Two equal rooms joined by one door

The hard box 0 < x < 16, 0 < y < 11 has a thin hard wall at x = 8, open for 2 < y < 8. Bound the lowest levels of the continuum −∇².

Bounds, including those on the lowest level's shift, are rounded outwards (lower ones down, upper ones up). Gaps and the shift come from the printed numbers.

Without the wall, the first levels are 377π²/30976 = 0.1201 and 185π²/7744 = 0.23578. With the door shut, the first is 185π²/7744 = 0.23578. At energy E, the mode sin qy with q = mπ/11 has κ = √(q² − E), and with unit value at the wall and zero at both ends, its slope drops there by D = 2κ coth 8κ.

Weinstein's method lowers the levels by relaxing ψ = 0 on the wall to the single condition ∫gψ dy = 0. Take g = 1 on (0, 1.75), 10 on (1.75, 2), 12 on (8, 8.25) and 1 on (8.25, 11), so that G = ∫g sin qy dy = [1 + 9 cos(7q/4) − 10 cos(2q) + 12 cos(8q) − 11 cos(33q/4) − cos(11q)]/q. At E = 0.154:

m | κ | D | G | G²/D ≤
1 | 0.26913i | −0.3544 | 4.9245 | −68.42
2 | 0.41505 | 0.8323 | −1.744 | 3.66
3 | 0.76164 | 1.5233 | 7.4487 | 36.43
4 | 1.073 | 2.146 | 2.010 | 1.89
5 | 1.373 | 2.746 | 1.118 | 0.46
6 | 1.668 | 3.336 | 3.310 | 3.29
7 | 1.9603 | 3.921 | −1.811 | 0.84
8 | 2.251 | 4.502 | −2.353 | 1.23
9 | 2.5403 | 5.081 | 0.779 | 0.12
10 | 2.829 | 5.658 | −4.809 | 4.09

The later terms add at most 13.93, for a total of at most −2.48. A negative total means that the constraint removes the one level below E, so λ₁ ≥ 0.154. From above, let ψ solve −∇²ψ = Eψ in each room. Across the door it is piecewise linear, with 0 at the ends and 1 at 2.5, 2 at 5 and 1 at 7.5. Its transform is F = [−2 sin(2q) + 8/5 sin(5q/2) + 4/5 sin(5q) + 8/5 sin(15q/2) − 2 sin(8q)]/q². At E = 0.161:

m | κ | D | F | F²D ≤
1 | 0.28184i | −0.4595 | 7.268 | −24.27
2 | 0.40653 | 0.8155 | 1.576 | 2.03
3 | 0.7570 | 1.514 | −3.017 | 13.79
4 | 1.0696 | 2.139 | −0.649 | 0.91
5 | 1.3705 | 2.741 | −0.166 | 0.08
6 | 1.666 | 3.332 | −0.564 | 1.06
7 | 1.9585 | 3.917 | 0.289 | 0.33
8 | 2.2493 | 4.499 | −0.022 | 0.01
9 | 2.539 | 5.078 | 0.145 | 0.11
10 | 2.8277 | 5.655 | 0.669 | 2.54

The later terms add at most 2.76, for a total of at most −0.65. This has the sign of ∫|∇ψ|² − Eψ², so λ₁ ≤ 0.161. With several functions of each kind the sums become matrices, whose negative eigenvalues count the levels. The first row below starts afresh, with a constant g on each piece of wall and a single hat function in each door, and later rows subdivide these, most finely near the wall's tips. Levels that the first row already fixes to within 0.05% are left out.

functions g, ψ | λ₁ | λ₃ | λ₄ | λ₅ | λ₁'s gap/shift | time
2, 1 | 0.146 to 0.172 | 0.427 to 0.461 | 0.460 to 0.481 | 0.480 to 0.501 | 33% | 0.1 s
8, 5 | 0.1564 to 0.1596 | 0.4366 to 0.4424 | 0.4755 to 0.4805 | 0.4804 to 0.4812 | 4.1% | 0.1 s
15, 11 | 0.15716 to 0.15779 | 0.4374 to 0.4384 | 0.4764 to 0.4775 | 0.4804 to 0.4805 | 0.80% | 0.2 s
30, 23 | 0.157379 to 0.157446 | 0.4376 to 0.4378 | 0.4767 to 0.4769 | 0.4804 to 0.4805 | 0.086% | 0.3 s

The shift of λ₁ from the shut room is 0.07833 to 0.07841, and the table divides by the first. This shift is also the splitting from the lowest odd state, since that ignores the door.